Effective mass along ∇x from the ground state's density, in a base-centred orthorhombic lattice with space group C222

In the infinite continuum, H = −∇² + (∇²√ρ)/√ρ has ground state √ρ, where

ρ = 1 + 0.2 C₁ + 0.7 C₂ − 0.9 C₃
C₁ = cos z
C₂ = cos x cos y cos z
C₃ = sin x sin y sin z

The coordinates are the phases of the reciprocal basis vectors, in which ∇² = ∂x² + 0.75∂y² + 1.25∂z². For small k along ∇x the lowest band is φ|k|². Bound φ = m/m*, which is also a mean-field condensate's superfluid fraction at this density.

Bounds are rounded outwards (lower ones down, upper ones up). Percentages come from the printed numbers.

For periodic u, the state √ρ exp(iκ(x + u)) has energy κ²J, where J = ⟨ρ|∇(x + u)|²⟩ is a mean over the cell. The best u is exact to order κ², so φ = min J. Subdividing the cell proves 0.07 ≤ ρ ≤ 1.93, so φ ≥ 0.07. By Cauchy–Schwarz, any conserved current also gives a lower bound. A uniform one gives φ ≥ 1/⟨1/ρ⟩ ≥ 0.74, and straight streamlines (Leggett) the mean of each line's harmonic mean, φ ≥ 0.80. At fixed x, ρ averages to 1, so no u(x) improves on φ ≤ 1.

Any u has a residual r = ∇·ρ∇(x + u), and correcting it would lower J by exactly ⟨r (−∇·ρ∇)⁻¹ r⟩. Replacing ρ there by its extremes puts the minimum between J − R/0.07 and J − R/1.93, where R = ⟨r (−∇²)⁻¹ r⟩. These eleven waves are needed, with −∇²f = tf:

wave | t | mean square
f₁ = cos x sin y sin z | 3 | 1/8
f₂ = sin x cos y cos z | 3 | 1/8
f₃ = sin x cos y | 1.75 | 1/4
f₄ = sin 2x | 4 | 1/2
f₅ = cos x sin y sin 2z | 6.75 | 1/8
f₆ = sin x cos y cos 2z | 6.75 | 1/8
f₇ = sin 2x cos 2y | 7 | 1/4
f₈ = sin 2y sin 2z | 8 | 1/4
f₉ = sin 2x cos 2z | 9 | 1/4
f₁₀ = cos 2x sin 2y sin 2z | 12 | 1/8
f₁₁ = sin 2x cos 2y cos 2z | 12 | 1/8

∇x·∇C₁ = 0, ∇x·∇C₂ = −f₂ and ∇x·∇C₃ = f₁. So u = 0 has r = −0.9 f₁ − 0.7 f₂ and R = 0.9²×(1/8)/3 + 0.7²×(1/8)/3 ≈ 0.05417, giving 0.226 ≤ φ ≤ 0.972, which gains nothing from below. Next vary u in f₁ and f₂.

−∇·(C₁∇f₁) = (17/8) f₅
−∇·(C₂∇f₁) = (1/2) f₈ + (3/4) f₁₀
−∇·(C₃∇f₁) = (1/4) f₄ − (7/16) f₇ − (9/16) f₉ + (3/4) f₁₁
−∇·(C₁∇f₂) = (7/8) f₃ + (17/8) f₆
−∇·(C₂∇f₂) = (1/4) f₄ + (7/16) f₇ + (9/16) f₉ + (3/4) f₁₁
−∇·(C₃∇f₂) = (1/2) f₈ − (3/4) f₁₀

With coefficients c₁ and c₂, J = 1 + 0.225 c₁ + 0.175 c₂ + 0.375 c₁² + 0.375 c₂². Near its minimum, u = −0.3 f₁ − 0.23 f₂ has J ≈ 0.9458 and
r = −0.01 f₂ + 0.04025 f₃ − 0.02725 f₄ + 0.1275 f₅ + 0.09775 f₆ + 0.1885625 f₇ + 0.0015 f₈ + 0.2424375 f₉ + 0.31275 f₁₀ − 0.08175 f₁₁.
Then R ≈ 0.00480 (its largest parts being 34% from f₉, 26% from f₇ and 21% from f₁₀), so 0.877 ≤ φ ≤ 0.944. The best u has the symmetry of ∇x·∇ρ, and all such waves up to a cutoff give:

symmetrized waves in u | J ≤ | φ ≥ | φ ≤ | width/(1 − φ) | time
3 with t ≤ 3 | 0.946 | 0.879 | 0.944 | 107% | 0.9 ms
8 with t ≤ 6.75 | 0.946 | 0.884 | 0.943 | 97% | 0.5 ms
19 with t ≤ 11 | 0.942 | 0.920 | 0.941 | 35% | 0.8 ms
44 with t ≤ 19 | 0.9398 | 0.9348 | 0.9396 | 7.9% | 1 ms
98 with t ≤ 32.25 | 0.93933 | 0.93847 | 0.93930 | 1.4% | 2 ms
219 with t ≤ 54.75 | 0.93924 | 0.93911 | 0.93923 | 0.20% | 16 ms
492 with t ≤ 93 | 0.939216 | 0.939204 | 0.939216 | 0.020% | 20 ms

So 1.064717 ≤ m*/m ≤ 1.064732. Second order in ρ − 1 gives 1 − 0.05417, which is provably too high, by about 11% of 1 − φ. Along ∇y, φ lies in [0.9546, 0.9547], so that direction is lighter. Along ∇z, φ lies in [0.8993, 0.8994], so that direction is heavier.

Changing the modulation gives:

ρ | second order | certified φ
1 + 0.1 C₁ + 0.35 C₂ − 0.45 C₃ | 0.9865 | [0.9861, 0.9862]
1 + 0.7 C₂ − 0.9 C₃ | 0.9458 | [0.9405, 0.9406]
1 + 0.2 C₁ − 0.9 C₃ | 0.9663 | [0.9629, 0.9630]
1 + 0.2 C₁ + 0.7 C₂ | 0.9796 | [0.9780, 0.9781]